A band-filling lower bound for the infinite-U Hubbard model on the trellis lattice at n = 5/6

Spin-½ electrons move on an infinite two-dimensional lattice with sites A and B in each cell, and the operators c are projected so that no site is doubly occupied. Each cell's bonds, with the far end's cell offset in brackets, are of three types:
  α (legs): A–A(1,0), B–B(1,0), with t = 1
  β (rungs): A–B, with t = 1.5
  γ (between ladders): B–A(0,1), B–A(1,1), with t = 1
Each site has five bonds.

  H = −Σ_bonds t T_ij,

with T_ij = Σ_σ (c†_iσ c_jσ + h.c.) and n_i = n_i↑ + n_i↓. There are n = 5/6 electrons per site, or 5/3 per cell, and e is the ground-state energy per site. How well does Pauli's principle for the projected operators bound e?

Bounds are rounded outwards (lower ones down, upper ones up), and a tiny safety margin can shift even round values. Gaps and percentages come from the printed numbers.

All sites are equivalent, so a ground state averaged over lattice symmetries and spin rotations has ⟨n_iσ⟩ = 5/12. The projected operators obey {c_iσ, c†_jσ} = δ_ij (1 − n_i,−σ), so a level ε of the hopping matrix holds at most 7/12 of an electron of each spin. For any μ,
  e ≥ (5/6)μ + 2 avg f(ε), with f = min(0, τ) and τ = (7/12)(ε − μ),
where avg is the mean over the levels.

At wave vector k the levels solve ε² + (4 cos k₁)ε − 2.25 − 2 cos k₁ − 3 cos k₂ + 2 cos 2k₁ − 3 cos(k₁ + k₂) = 0. Let w sum the products of t over the walks of j steps from A to each site. By j:
    1: 1.5 on B; 1 on B(−1,−1), A(−1,0), B(0,−1), A(1,0). Σw² = 6.25.
    2: 6.25 on A; 3 on B(−1,0), B(1,0); 2 on B(−2,−1), B(−1,−1), B(0,−1), B(1,−1); 1.5 on A(−1,−1), A(0,−1), A(0,1), A(1,1); 1 on A(−2,0), A(−1,0), A(1,0), A(2,0). Σw² = 86.0625.
    3: 18.375 on B; 15.75 on A(−1,0), A(1,0); 13.5 on B(−1,−1), B(0,−1); 6 on A; 4.5 on 10 sites; 4 on B(−2,−1), B(1,−1); 3 on 7 sites; 2.25 on B(0,1), B(1,1); 1.5 on B(−2,−2), B(0,−2); 1 on A(−3,0), A(3,0). Σw² ≈ 1548.4.
    4: 86.0625 on A; 55.5 on B(−1,0), B(1,0); 46 on B(−1,−1), B(0,−1); 42 on B(−2,−1), B(1,−1); 33.75 on 4 sites; 31 on A(−1,0), A(1,0); 30.5 on A(−2,0), A(2,0); 24 on B; 12 on 9 sites; 9 on 8 sites; 8 on B(−3,−1), B(2,−1); 6 on 6 sites; 4.5 on A(−1,−2), A(1,2); 4 on B(−4,−1), B(3,−1); 2.25 on 4 sites; 1 on A(−4,0), A(4,0). Σw² ≈ 32625.
The moment M_j = avg ε^j is (−1)^j w at the start, and M_2j = Σw². These and longer walks give M_1 = 0, M_2 = 6.25, M_3 = −6, M_4 = 86.0625, M_5 = −190, M_6 ≈ 1548.4, M_7 = −5131.875 and M_8 ≈ 32625. Numbers marked ≈ are rounded from exact fractions, which the later steps use.

A site's |t| add up to 5.5, so x = ε/5.5 lies in [−1, 1], and any polynomial p(x) ≤ f there gives a bound. It suffices that p ≤ 0 and p ≤ τ, which exact root isolation confirms. The mean of x^j is M_j/5.5^j, shown rounded where it is long.
  μ = 1.2: τ = (7/12)ε − 0.7, p = −1.59x² + 2.298x − 0.831, and 1 + 2(−0.831 − 1.59 × 25/121) gives e ≥ −1.3191.
  μ = 2: τ = (7/12)ε − 7/6, p = −1.125x⁴ − 1.714x³ − 0.671x² + 3.194x − 1.168, and 5/3 + 2(−1.168 − 0.671 × 25/121 − 1.714 × (−0.036063) − 1.125 × 0.094051) gives e ≥ −1.0346.
  μ = 1.9: τ = (7/12)ε − 133/120, p = 1.613x⁶ + 1.453x⁵ − 2.049x⁴ − 2.545x³ − 0.614x² + 3.25x − 1.109, and 19/12 + 2(−1.109 − 0.614 × 25/121 − 2.545 × (−0.036063) − 2.049 × 0.094051 + 1.453 × (−0.037752) + 1.613 × 0.055938) gives e ≥ −1.0195.
For the last, with each entry rounded from its exact value:
ε | τ | f | p
−5.5 | −4.317 | −4.317 | −4.317
−4.125 | −3.515 | −3.515 | −3.524
−2.75 | −2.713 | −2.713 | −2.718
−1.375 | −1.910 | −1.910 | −1.929
0 | −1.108 | −1.108 | −1.109
1.375 | −0.306 | −0.306 | −0.381
2.75 | 0.496 | 0 | −0.013
4.125 | 1.298 | 0 | −0.107
5.5 | 2.100 | 0 | −0.001

Upper bounds come from trial states. Uncorrelated sites, filled at random, have energy 0. A Fermi sea with one fixed spin direction on each site (a net spin of 0.42 per site) gives e ≤ −0.5579. Separate strips holding 17/20 of the bonds, in matrix-product states of bond dimension 120, give e ≤ −0.5876. A gap is the distance from a lower bound to −0.5876, relative to the energy 0.5876 gained over the uncorrelated sites.

Higher degrees use longer walks:
highest degree allowed | μ | lower bound | gap | seconds
2 | 1.2 | −1.3191 | 124% | 0.2
4 | 2 | −1.0346 | 76% | 0.1
6 | 1.9 | −1.0195 | 74% | 0.1
8 | 1.67 | −1.0058 | 71% | 0.2
12 | 1.85 | −0.9815 | 67% | 0.3
16 | 1.76 | −0.9756 | 66% | 0.3
24 | 1.75 | −0.9701 | 65% | 0.7

Without the projection, the degree-24 bound on the free band is −2.0696, a gap of 252%. The table's last row closes 74% of that.

Anderson's bound instead spreads one cell of H − μN over equivalent terms of an operator h on the sites B00 A01 B10 A11 B11 A21, numbered from 1, and takes its lowest level over all particle numbers. Sites are named by position, so B10 is site B of cell (1,0). The best weights, at μ = 3.61, round to
  h = −T_13 − (T_24 + T_46)/2 − 1.5 T_45 − (T_12 + T_36)/2 − (T_14 + T_34)/2 − 2.56(n_1 + n_3)/2 − 0.83(n_2 + n_6)/2 − 2.78 n_4 − 1.05 n_5.
With 0, 1, 2, … electrons the lowest levels are about 0.00, −4.05, −6.42, −7.30, −7.670, −7.671, −7.22. The proved minimum gives e ≥ [−7.6714 + 3.61 × 5/3]/2 ≥ −0.8274.
Below, n varies, and new upper bounds are from mean-field states.
n | no projection | degree 24 | cluster | upper bound
1/8 | −0.6211 | −0.6164 | −0.6876 | −0.5536
1/4 | −1.1126 | −1.0775 | −1.2107 | −0.8791
1/2 | −1.7666 | −1.4870 | −1.4669 | −1.0199
3/4 | −2.0403 | −1.2198 | −1.1040 | −0.7598
5/6 | −2.0696 | −0.9701 | −0.8274 | −0.5876
7/8 | −2.0737 | −0.7914 | −0.6206 | −0.4337
The cluster beats the degree-24 bound at n = 1/2, 3/4, 5/6 and 7/8.

Result: −0.8274 ≤ e ≤ −0.5876, a gap of 41%. The lower bound comes from the cluster, as worked above. The best mean-field energy found, −0.5579, is too high by 0.0297 to 0.2695.